Consistent marginals for the spin-1 XXZ J₁–J₂ chain

Each site n ∈ ℤ has a spin Sₙ of length 1 (ħ = 1), and

H = Σₙ [−(SˣₙSˣₙ₊₁ + SʸₙSʸₙ₊₁) − 1.5 SᶻₙSᶻₙ₊₁ + 0.75 (SˣₙSˣₙ₊₂ + SʸₙSʸₙ₊₂) + 1.125 SᶻₙSᶻₙ₊₂].

Bound the ground-state energy per site, e, by requiring a cluster's density matrix to look translation invariant.

Gaps and percentages come from the printed, rounded numbers, unless stated otherwise.

On S₁…S₅, sharing each term equally among its copies gives

K = −(1/4) (Sˣ₁Sˣ₂ + Sʸ₁Sʸ₂ + Sˣ₂Sˣ₃ + Sʸ₂Sʸ₃ + Sˣ₃Sˣ₄ + Sʸ₃Sʸ₄ + Sˣ₄Sˣ₅ + Sʸ₄Sʸ₅) − (3/8) (Sᶻ₁Sᶻ₂ + Sᶻ₂Sᶻ₃ + Sᶻ₃Sᶻ₄ + Sᶻ₄Sᶻ₅) + (1/4) (Sˣ₁Sˣ₃ + Sʸ₁Sʸ₃ + Sˣ₂Sˣ₄ + Sʸ₂Sʸ₄ + Sˣ₃Sˣ₅ + Sʸ₃Sʸ₅) + (3/8) (Sᶻ₁Sᶻ₃ + Sᶻ₂Sᶻ₄ + Sᶻ₃Sᶻ₅),

whose translates add up to H. The lowest sectors of K begin at −1.646 for total Sᶻ = 0 (51 states), −1.603 for ±1 (45) and −1.310 for ±2 (30). So e ≥ −1.646 (bounds are verified and rounded outwards). Averaged over translations, the true state has the same reduced density matrix (marginal) on S₁…S₄ and S₂…S₅, and minimizing ⟨K⟩ under that condition raises the bound to −1.527. To see what matters, each row below requires one more operator to have the same mean on all its copies in the cluster. Each was picked for its gain and simplicity, from up to 13 tried at that step.

operator | copies' means in the previous optimal density matrix | e ≥ | part of the full gain so far | lost if only this row is dropped (from unrounded values)
(Sₙ·Sₙ₊₁)² | 1.05, 1.27, 1.27, 1.05 | −1.579 | 56% | 7%
(Sₙ·Sₙ₊₂)² | 2.18, 3.44, 2.18 | −1.545 | 85% | 37%
(Sᶻₙ)² | 0.70, 0.88, 0.58, 0.88, 0.70 | −1.528 | 99% | 14%

The multipliers of these conditions add terms that cancel between translates. Rounded, they give the certificate

K′ = −0.25 (Sˣ₁Sˣ₂ + Sʸ₁Sʸ₂) − 0.25 (Sˣ₂Sˣ₃ + Sʸ₂Sʸ₃) − 0.25 (Sˣ₃Sˣ₄ + Sʸ₃Sʸ₄) − 0.25 (Sˣ₄Sˣ₅ + Sʸ₄Sʸ₅) − 0.38 Sᶻ₁Sᶻ₂ − 0.37 Sᶻ₂Sᶻ₃ − 0.37 Sᶻ₃Sᶻ₄ − 0.38 Sᶻ₄Sᶻ₅ + 0.25 (Sˣ₁Sˣ₃ + Sʸ₁Sʸ₃) + 0.25 (Sˣ₂Sˣ₄ + Sʸ₂Sʸ₄) + 0.25 (Sˣ₃Sˣ₅ + Sʸ₃Sʸ₅) + 0.38 Sᶻ₁Sᶻ₃ + 0.365 Sᶻ₂Sᶻ₄ + 0.38 Sᶻ₃Sᶻ₅ − 0.17 (S₁·S₂)² + 0.17 (S₂·S₃)² + 0.17 (S₃·S₄)² − 0.17 (S₄·S₅)² − 0.03 (S₁·S₃)² + 0.06 (S₂·S₄)² − 0.03 (S₃·S₅)² + 0.05 (Sᶻ₂)² − 0.1 (Sᶻ₃)² + 0.05 (Sᶻ₄)².

The lowest sectors of K′ begin at −1.5281 for total Sᶻ = 0, −1.510 for ±1 and −1.390 for ±2. So e ≥ −1.529. The last row's −1.528 uses the multipliers before rounding, and the full −1.527 uses all the conditions, in separate certificates.

Matrix-product states of bond dimension χ give e ≤ −1.260 (χ = 2), −1.339 (χ = 4), −1.348 (χ = 8), −1.380 (χ = 16) and −1.388 (χ = 32). The best product state found has −1.166, so the correlation energy is about 0.222. The table's three lower bounds impose no condition, equal means for the terms of H, and equal marginals. The gap from the third to −1.388 is given relative to the correlation energy.

cluster | states | no condition | terms of H | marginals | gap | time
S₁S₂S₃ | 27 | −1.767 | −1.767 | −1.766 | 170% | 0.4 s
S₁…S₄ | 81 | −1.95701 | −1.765 | −1.764 | 169% | 0.09 s
S₁…S₅ | 243 | −1.646 | −1.534 | −1.527 | 63% | 0.2 s

Hence −1.527 ≤ e ≤ −1.388. The lower bound comes from the marginals on S₁…S₅, by a separate certificate that is not printed. On S₁…S₅, operators outside H close 5% of the gap left at −1.534.

uncertified mean | optimum on 5 spins | trial state
SˣₙSˣₙ₊₁ + SʸₙSʸₙ₊₁ | 0.156 | 0.084
SᶻₙSᶻₙ₊₁ | 0.144 | 0.096
SˣₙSˣₙ₊₂ + SʸₙSʸₙ₊₂ | −0.783 | −0.611
SᶻₙSᶻₙ₊₂ | −0.503 | −0.624
(Sₙ·Sₙ₊₁)² | 1.073 | 1.221
(Sₙ·Sₙ₊₂)² | 1.912 | 2.087
(Sᶻₙ)² | 0.718 | 0.789

The optimum has entropy under 0.01 bits on S₁…S₅ but 1.58 on S₁…S₄, a drop that no translation-invariant state can have.

With coefficient g on O = SᶻₙSᶻₙ₊₂, equal marginals within S₁…S₅ and freshly optimized trial states with χ ≤ 16 give:

g | e ≥ | e ≤ | product state | gap | ⟨O⟩ at the optimum | in the trial state
0.28125 | −1.218751 | −1.218749 | −1.218750 | too little correlation energy | 1.000 | 1.000
0.5625 | −1.257 | −1.114 | −0.955 | 90% | −0.451 | −0.303
1.125 | −1.527 | −1.380 | −1.166 | 69% | −0.503 | −0.629
1.6875 | −1.874 | −1.840 | −1.688 | 22% | −0.865 | −0.917
2.25 | −2.385 | −2.367 | −2.250 | 15% | −0.937 | −0.953